Band minimum with Rashba spin–orbit coupling, in a centred rectangular lattice with plane group c2mm

A spin-½ particle in the infinite plane has H = p² + 0.5 p₁σy − 0.5 p₂σx + V, where p₁ and p₂ are the components of −i∇ along ∇x and across it (on the side of ∇y), and

V = −1.5 C₁ − 0.3 C₂
C₁ = cos x cos y
C₂ = cos 2x

The coordinates are the phases bᵢ·r of the conventional cell's reciprocal basis, so ∇² = ∂x² + 0.5∂y², with energies in units of ħ²b₁²/2m. Reciprocal vectors G = (h, j) have integer entries with h + j even, and |G|² = h² + 0.5j². Bound its least energy E₁ over all Bloch vectors.

Bounds are rounded outwards (lower ones down, upper ones up), and squared distances are rounded up. Percentages come from the printed numbers.

Term by term, V ≥ v = −(1.5×1 + 0.3×1) = −1.8. First bound E₀, the least energy of p² + V, whose eigenfunction is positive and so fully symmetric.

function | t = p² | mean square
f₁ = 1 | 0 | 1
f₂ = cos x cos y | 1.5 | 1/4
f₃ = cos 2y | 2 | 1/2
f₄ = cos 2x | 4 | 1/2
f₅ = cos 2x cos 2y | 6 | 1/4
f₆ = cos 3x cos y | 9.5 | 1/4

C₁f₁ = f₂
C₂f₁ = f₄
Vf₁ = −1.5 f₂ − 0.3 f₄
C₁f₂ = (1/4) f₁ + (1/4) f₃ + (1/4) f₄ + (1/4) f₅
C₂f₂ = (1/2) f₂ + (1/2) f₆
Vf₂ = −0.375 f₁ − 0.15 f₂ − 0.375 f₃ − 0.375 f₄ − 0.375 f₅ − 0.15 f₆

Orthogonal to f₁ and f₂, p² + V ≥ t + v ≥ 2 − 1.8 = 0.2. So E = −0.497 is a lower bound if the Schur complement of p² + V − E on f₁ and f₂ is nonnegative. Each other function lowers that by at most the product of its couplings over t + v − E, which leaves [[a, b], [b, c]], with
a = 0.497 − 0.045/2.697 ≥ 0.4803
c = 0.46175 − 0.0703125/0.697 − 0.0703125/2.697 − (9/256)/4.697 − 0.005625/8.197 ≥ 0.3266
|b| = |−0.375 − 0.05625/2.697| ≤ 0.3959
As a > 0 and ac ≥ b², E₀ ≥ −0.497. From above, f₁ + u f₂ has energy (−0.75 u + 0.3375 u²)/(1 + 0.25 u²), and u = 0.89 gives E₀ ≤ −0.334. More functions give −0.40294 ≤ E₀ ≤ −0.40293.

Without V the least energy is min [p² − 0.5 |p|] = −0.0625, so E₁ ≥ −1.8625. Multiplying the minimizing spinor plane wave by that eigenfunction gives E₁ ≤ E₀ − 0.0625 ≤ −0.4654. Completing squares, H = (p₁ + 0.25σy)² + (p₂ − 0.25σx)² − 0.125 + V. A gauge field, even a matrix one, can't bring the kinetic energy below that of the spinor's modulus, so this diamagnetic inequality gives E₁ ≥ E₀ − 0.125 ≥ −0.5280. Or give a share s of p² to the spin terms and the rest to V, and add the two parts' least energies. These rows include the best of s = 0.1, 0.2, …, 0.9:

s | spin part ≥ | lattice part ≥ | E₁ ≥
0.1 | −0.6250 | −0.4428 | −1.0678
0.3 | −0.2084 | −0.5457 | −0.7541
0.5 | −0.1250 | −0.6926 | −0.8176

V's symmetries, with the spin turned to match, and time reversal leave 1/4 of the zone, a quadrilateral with corners Γ = (0, 0), (0, 1), (3/4, 0) and (1/4, 1). Keep 86 spinor waves, and use H ≥ p² − 0.5 |p| − 1.8 on the rest, with |p| ≥ |G| − max |k|, in a Schur complement at energy 0.6, to get a lower matrix. Cut the domain into cells, and let μ be the lower matrix's least eigenvalue at k, which is at most the lowest band there. For any point c, μ − |k − c|² is concave in k, so its least value at the corners bounds the whole cell. With rounded entries, eight triangles give E₁ ≥ −0.5428:

corners | μ there | c | squared distance to c | least difference
Γ, (0, 1/2), (1/8, 1/2) | −0.4610, −0.4934, −0.4896 | (0.05, 0.31) | 0.0506, 0.0206, 0.0237 | −0.5140
Γ, (1/4, 1/4), (1/8, 1/2) | −0.4610, −0.4898, −0.4896 | (0.1, 0.29) | 0.0521, 0.0233, 0.0227 | −0.5131
Γ, (3/8, 0), (1/2, 1/2) | −0.4610, −0.4888, −0.4334 | (0.23, 0.23) | 0.0794, 0.0475, 0.1094 | −0.5428
(0, 1/2), (0, 1), (1/8, 1/2) | −0.4934, −0.4073, −0.4896 | (0.05, 0.58) | 0.0057, 0.0907, 0.0089 | −0.4991
(1/8, 1/2), (0, 1), (1/4, 1) | −0.4896, −0.4073, −0.4386 | (0.16, 0.66) | 0.0141, 0.0834, 0.0659 | −0.5045
(1/8, 1/2), (1/2, 1/2), (1/4, 1) | −0.4896, −0.4334, −0.4386 | (0.24, 0.62) | 0.0205, 0.0748, 0.0723 | −0.5109
(1/4, 1/4), (1/2, 1/2), (1/8, 1/2) | −0.4898, −0.4334, −0.4896 | (0.24, 0.42) | 0.0146, 0.0708, 0.0165 | −0.5061
(3/8, 0), (3/4, 0), (1/2, 1/2) | −0.4888, −0.4386, −0.4334 | (0.5, 0.11) | 0.0217, 0.0686, 0.0761 | −0.5105

Ritz's value at about (0, 0.373), found by the bisection below, gives E₁ ≤ −0.497810. The slack is the distance to the best upper bound, as a share of E₀ − E₁ ≈ 0.0949. Now bisect the worst cell repeatedly, each half keeping its parent's bound if that is better. Here the corner values and distances aren't rounded.

method | E₁ ≥ | slack | time
diamagnetic | −0.5280 | 32% | –
sharing, s = 0.3 | −0.7541 | 270% | –
two triangles | −0.6555 | 166% | 11 ms
eight triangles | −0.5415 | 46% | 64 ms
30 triangles | −0.5010 | 3.4% | 0.2 s
120 triangles | −0.497813 | 0.0032% | 1.0 s

So −0.497813 ≤ E₁ ≤ −0.497810. At Γ the band is at least −0.4610, so the minimum isn't there. The spin terms gain between 1.51 and 1.52 times what they do without V. At other couplings:

spin–orbit terms times | E₀ − E₁ | without V | a near-best k
0.5 | [0.0235, 0.0236] | 0.0156 | (0, 0.18)
1 | [0.0948, 0.0949] | 0.0625 | (0, 0.37)
1.5 | [0.2153, 0.2154] | 0.1406 | (0, 0.59)